Is there a complete gap above band 2 of a tetragonal lattice with space group P4₂/nmc?

An atom in the infinite continuum has H = −∇² + V with

V = −1.5 (sin x sin z − sin y sin z) − (sin x sin 2z + sin y sin 2z).

The coordinates are the phases bᵢ·r of the cell's reciprocal basis, so ∇² = ∂x² + ∂y² + 0.75∂z², with energies in units of ħ²b₁²/2m. Reciprocal vectors G = (h, j, l) have integer entries, and |G|² = h² + j² + 0.75l². Bound Δ = min E₃(k) − max E₂(k), over the whole Brillouin zone of the primitive cell.

Bounds are rounded outwards (lower ones down, upper ones up), and squared distances are rounded up. Percentages and bounds on Δ come from the printed numbers, unless marked “before rounding” or “by slope”.

Term by term V ≥ −(1.5×2 + 1×2) = −5, and subdividing the cell proves V ≥ v = −3.01. Treated as separate oscillators (uncertified), the wells give Δ ≈ 1.7.

well at (in units of π) | per primitive cell | V | curvatures κ | quanta √(2κ) | lowest level
(1/2, 3/2, 1/2) | 2 | −3.00 | 1.50, 1.50, 2.25 | 1.73, 1.73, 2.12 | −0.21

Symmetry and time reversal leave 1/16 of the zone, a polyhedron with corners Γ = (0, 0, 0), Z = (0, 0, 1/2), X = (1/2, 0, 0), R = (1/2, 0, 1/2), M = (1/2, 1/2, 0) and A = (1/2, 1/2, 1/2), where |k|² ≤ 11/16. Plane waves up to a cutoff give upper bounds. On the rest H(k) ≥ d(G) = (|G| − |k|max)² − 3.01. If every d exceeds 0.6, subtracting Σ V|G⟩⟨G|V/(d − 0.6) over them (Schur) gives a lower matrix, whose levels below 0.6 are lower bounds at every k. Where a coarse search puts the edges, the two matrices give:

G² up to | waves | least d | E₂ at Γ | E₃ at M
3 | 29 | (√4 − 0.829)² − 3.01 ≈ −1.6 | ≤ −0.391, no lower bound | ≤ 0.318, no lower bound
5.75 | 81 | (√6.75 − 0.829)² − 3.01 ≈ 0.1 | ≤ −0.544, no lower bound | ≤ 0.125, no lower bound
9.75 | 147 | (√10 − 0.829)² − 3.01 ≈ 2.4 | [−0.5735, −0.5689] | [0.074, 0.100]
14.75 | 277 | (√15.75 − 0.829)² − 3.01 ≈ 6.8 | [−0.57064, −0.56988] | [0.0942, 0.0959]
20 | 455 | (√20.75 − 0.829)² − 3.01 ≈ 10.9 | [−0.570211, −0.570172] | [0.095095, 0.095136]

With 455 waves, the symmetry points and corners show that Δ ≤ 0.096 + 0.571 = 0.667:

k | levels for V = 0 | lower bands, roughly | E₂ | E₃
Γ | 0, 3/4 (×2) | −0.74 | [−0.571, −0.570] | [0.327, 0.328]
Z | 3/16 (×2), 19/16 (×8) | −0.66 | [−0.663, −0.662] | [0.455, 0.456]
X | 1/4 (×2), 1 (×4) | −0.63 | [−0.632, −0.631] | [0.233, 0.234]
R | 7/16 (×4) | −0.62 | [−0.625, −0.624] | [0.172, 0.173]
M | 1/2 (×4) | −0.59 | [−0.590, −0.589] | [0.095, 0.096]
A | 11/16 (×8) | −0.59 | [−0.587, −0.586] | [0.223, 0.225]

In between, use that H(k) − |k|² is affine in k. Cut the domain into eight cells and freeze the two lowest states of each centre. Their top Ritz value is at least E₂ and convex in k, so the corners prove E₂ ≤ −0.425:

corners (worst 6 cells) | top Ritz value there
(1/4, 1/4, 1/4), Z, R, A | −0.557, −0.531, −0.547, −0.425
(1/4, 1/4, 1/4), X, R, A | −0.539, −0.510, −0.561, −0.437
Γ, Z, R, (1/4, 1/4, 1/4) | −0.441, −0.588, −0.481, −0.549
(1/4, 1/4, 1/4), X, M, A | −0.537, −0.496, −0.510, −0.448
Γ, X, (1/4, 0, 1/4), (1/4, 1/4, 1/4) | −0.477, −0.515, −0.578, −0.545
Γ, X, (1/4, 1/4, 0), (1/4, 1/4, 1/4) | −0.478, −0.517, −0.557, −0.543

For E₃, cut the domain afresh, and in each cell add to the lower matrix a large multiple of the projector on the centre's two lowest states. That has rank two, so the least eigenvalue μ is still at most E₃. For any point c, μ − |k − c|² is concave in k, so its least value at the corners bounds the whole cell. With rounded entries this gives E₃ ≥ 0.017:

corners (worst 6 cells) | μ there | c | squared distance to c | least difference
Γ, Z, R, (1/4, 1/4, 1/4) | 0.249, 0.427, 0.052, 0.232 | (0.36, 0, 0.36) | 0.227, 0.145, 0.035, 0.084 | 0.017
(1/4, 1/4, 0), (1/2, 1/4, 0), M, (1/4, 1/4, 1/4) | 0.204, 0.141, 0.024, 0.232 | M | 0.125, 0.063, 0, 0.172 | 0.024
(1/4, 1/4, 1/4), X, M, A | 0.219, 0.211, 0.048, 0.160 | (0.5, 0.41, 0.1) | 0.105, 0.176, 0.016, 0.129 | 0.031
(1/4, 1/4, 1/4), Z, R, A | 0.231, 0.432, 0.123, 0.095 | (0.5, 0.28, 0.5) | 0.111, 0.329, 0.079, 0.049 | 0.044
(1/4, 1/4, 1/4), X, R, A | 0.199, 0.213, 0.147, 0.117 | (0.5, 0.28, 0.34) | 0.070, 0.166, 0.098, 0.068 | 0.047
Γ, X, R, (1/4, 1/4, 1/4) | 0.287, 0.177, 0.077, 0.209 | (0.37, 0, 0.37) | 0.240, 0.120, 0.030, 0.088 | 0.047

Conversely, E₂ ≥ −0.570211 at Γ and E₃ ≤ 0.095136 at M, so Δ ≤ 0.665347. The slack is the distance to that, as a share of its size. Now bisect the worst cell repeatedly, each half keeping its parent's bound if that is better. Here the corner values and distances aren't rounded. For comparison, the last column uses only that √(E + 3.01) has slope at most 1 in k, with at least as many cells.

cells | max E₂ ≤ | min E₃ ≥ | Δ ≥ | slack | time | Δ ≥, by slope
3 + 3 | −0.344 | −0.052 | 0.292 | 56% | 0.4 s | −2.334
8 + 8 | −0.425 | 0.019 | 0.444 | 33% | 1.7 s | −1.610
40 + 40 | −0.533 | 0.092 | 0.625 | 6.1% | 8.9 s | −0.689
200 + 200 | −0.5667 | 0.0950 | 0.6617 | 0.55% | 42 s | −0.008
800 + 200 | −0.570170 | 0.095095 | 0.665265 | 0.012% | 65 s | 0.285

So 0.665265 ≤ Δ ≤ 0.665347, and the gap is complete. Before rounding, the cutoff's uncertainty in the two levels behind the upper bound makes up nearly all of this interval. Discarding the cells whose bounds rule them out puts the maximum within 0.3 of Γ and the minimum within 0.055 of M, up to symmetry, so the gap is indirect. The oscillator estimate is about 2.6 times the gap.

The same proof at other depths gives:

V scaled by | max E₂ | min E₃ | Δ
0.25 | [0.552, 0.556] | [0.471, 0.474] | [−0.085, −0.078]
0.5 | [0.221, 0.225] | [0.394, 0.396] | [0.169, 0.175]
0.75 | [−0.158, −0.156] | [0.268, 0.269] | [0.424, 0.427]
1 | [−0.570211, −0.570170] | [0.095095, 0.095136] | [0.665265, 0.665347]

The gap opens between 0.25 and 0.5 times this depth.